Josephson array at offset charge 1/5 on the stacked triangular lattice: moment bootstrap

On the infinite stacked triangular lattice (triangular layers directly above one another), each site has a phase θ and an integer charge n = −i∂/∂θ. A site has 6 in-plane bonds and 2 interlayer bonds. With ν = n − 1/5 and θ_ij = θ_i − θ_j,
H = ½ Σ ν_i² − 0.2 Σ_in-plane cos θ_ij − 0.1 Σ_interlayer cos θ_ij.
Bound the ground-state energy per site, e.

Bounds and proved ranges are rounded outwards (lower ends down, upper ends up). Gaps come from the rounded bounds.

A first lower bound is an uncertainty relation. Let C + iS = 0.2 Σ_in-plane exp i(θ − θ_j) + 0.1 Σ_interlayer exp i(θ − θ_j) around a site, so that C² + S² ≤ 1.96. For A = ν − i(1/2)S, A†A ≥ 0 reads ν² ≥ ½C − ¼S². A site's energy is at least ½ν² − ½C ≥ (1/8)C² − ¼C − 0.245, so e ≥ −0.37. Using instead ν² ≥ 0.04 and C ≤ 1.4 gives −0.68.

Trial states give the upper bounds −0.176 from a mean-field product with ⟨n⟩ = 0.19 and |⟨exp iθ⟩| = 0.75; −0.180 from a product of clusters of 4 sites.

The bootstrap works with the moments of a large periodic lattice's ground state, which stays a ground state when averaged over the space group, complex conjugation and the global phase. Let 1 be a neighbour of site 0 across an in-plane bond and 2 be a neighbour across an interlayer bond, with a prime for another such neighbour, and average over the choices. Products are Weyl-ordered. Then
e = ½⟨ν²⟩ − 0.6⟨cos(θ₀ − θ₁)⟩ − 0.1⟨cos(θ₀ − θ₂)⟩.
Minimizing this under constraints that the ground state obeys gives a lower bound. For any operators O, the matrix ⟨O†O′⟩ is positive (positivity), and ⟨[H, O]⟩ = 0 (stationarity). As no O can lower the energy, the matrix G(O, O′) = ½⟨O†[H, O′] + O′†[H, O]⟩ is positive too (stability). For example,
⟨[H, ν₀ exp i(θ₀ − θ₁)]⟩ = −0.1 − ½⟨cos(θ₁ − θ₁′)⟩ − 0.1⟨cos(θ₁ − θ₂)⟩ − ⟨ν₀ν₁ cos(θ₀ − θ₁)⟩ + ⟨ν₀² cos(θ₀ − θ₁)⟩ + 0.1⟨cos(2θ₀ − 2θ₁)⟩ + ½⟨cos(2θ₀ − θ₁ − θ₁′)⟩ + 0.1⟨cos(2θ₀ − θ₁ − θ₂)⟩ = 0
⟨[H, ν₀ exp i(θ₀ − θ₂)]⟩ = −0.05 − 0.6⟨cos(θ₁ − θ₂)⟩ − 0.05⟨cos(θ₂ − θ₂′)⟩ − ⟨ν₀ν₂ cos(θ₀ − θ₂)⟩ + ⟨ν₀² cos(θ₀ − θ₂)⟩ + 0.05⟨cos(2θ₀ − 2θ₂)⟩ + 0.6⟨cos(2θ₀ − θ₁ − θ₂)⟩ + 0.05⟨cos(2θ₀ − θ₂ − θ₂′)⟩ = 0
G(exp(iθ), exp(iθ)) = 1/2 + ⟨ν⟩
G(exp(−iθ), exp(−iθ)) = 1/2 − ⟨ν⟩
G(exp i(θ₀ − θ₁), exp i(θ₀ − θ₁)) = 1

The first rung is positivity for the operators 1, ν₀, and ν_j and exp ±iθ_0j for the 8 neighbours j of site 0. Later rungs add stationarity and stability, which grow with the moments in use, and these groups of operators (not counting any that the first rung has):
phases (9 operators): exp iθ within one step
doubles (16 operators): exp 2iθ_ij on bonds at site 0
kicks (100 operators): exp iθ_i times 1, ν_i, ν_j or exp iθ_ij, and adjoints, on the same bonds
currents (32 operators): ν_i exp ±iθ_ij there
integers: ⟨O†N(N − 1)O′⟩ is positive for phase factors O, as N = n₀ or n₀ + n_j is a whole number
Each dual certificate is checked in interval arithmetic. Its residual is controlled by a priori bounds from ⟨ν²⟩ ≤ 1.5, which holds because e is at most the energy of n = 0.

Each row keeps the earlier constraints. Where there was a choice, the first column shows the gap that each candidate would leave, and the best was taken. Gaps to −0.180 are relative to the best trial state's gain over the state n = 0, which is 0.02 + 0.180 = 0.200.
gap if added | added | moments | largest matrix | e ≥ | gap | seconds (other candidates excluded)
– | first rung | 29 | 26 | −0.286 | 53% | 0.02
phases 53%, doubles 34%, kicks 24%, currents 24%, integers 53%, stationarity 53%, stability 53% | kicks | 112 | 50 | −0.228 | 24% | 0.09
phases 24%, doubles 24%, currents 24%, integers 24%, stationarity 24%, stability 24% | stationarity | 112 | 50 | −0.227 | 24% | 0.09
phases 24%, doubles 24%, currents 22%, integers 24%, stability 24% | currents | 132 | 58 | −0.224 | 22% | 0.1
phases 22%, doubles 21%, integers 22%, stability 22% | doubles | 153 | 74 | −0.222 | 21% | 0.2
phases 21%, integers 21%, stability 21% | integers | 260 | 74 | −0.221 | 21% | 0.3
phases 21%, stability 21% | phases | 260 | 74 | −0.221 | 21% | 0.3
– | stability | 281 | 74 | −0.221 | 21% | 0.3
The last rung has 20 stationarity equations. Its gap is 24% without currents, 22% without doubles and still 21% without any one of integers, stationarity, stability, kicks or phases.

Some optimal moments of the first and last rungs follow. They are uncertified, and quantities at an optimum use their unrounded values. Extremizing a moment on the last rung, with the energy held below the best trial state's, proves a range for it. A dash marks a first-rung moment that isn't in e.
moment | first rung | last rung | proved range
⟨ν⟩ | – | −0.01 | −0.17 to 0.17
⟨ν²⟩ | 0.28 | 0.39 | 0.28 to 0.57
⟨cos(θ₀ − θ₁)⟩ | 0.61 | 0.59 | 0.46 to 0.67
⟨cos(θ₀ − θ₂)⟩ | 0.61 | 0.58 | 0.10 to 0.67
⟨ν₀ν₁⟩ | – | −0.05 | −0.13 to 0.05
⟨cos(2θ₀ − 2θ₁)⟩ | – | 0.12 | 0.01 to 0.18
The mean charge ⟨n⟩ = ⟨ν⟩ + 1/5 is strictly between 0 and 1, which excludes a Mott insulator of integer filling. In all, −0.221 ≤ e ≤ −0.180. Fitted to the last rung's moments, the operator A ≈ ν₀ + 0.012 − 0.18i Σ_in-plane sin θ_0j − 0.12i Σ_interlayer sin θ_0j + 0.008i Σ_in-plane sin 2θ_0j − 0.0054i Σ_interlayer sin 2θ_0j has ⟨A†A⟩ = 0.00057 before rounding, against 0.39 for its first term alone, so its square is a nearly tight constraint.

With kicks, stationarity, currents, doubles and integers added, at other Josephson couplings:
factor | e ≥ | trial state's e | ⟨ν⟩
1/4 | 0.0122 | 0.0160 | −0.215 to −0.134
1/2 | −0.041 | −0.011 | −0.28 to 0.17
2 | −0.682 | −0.634 | −0.31 to 0.31
4 | −1.750 | −1.683 | −0.37 to 0.37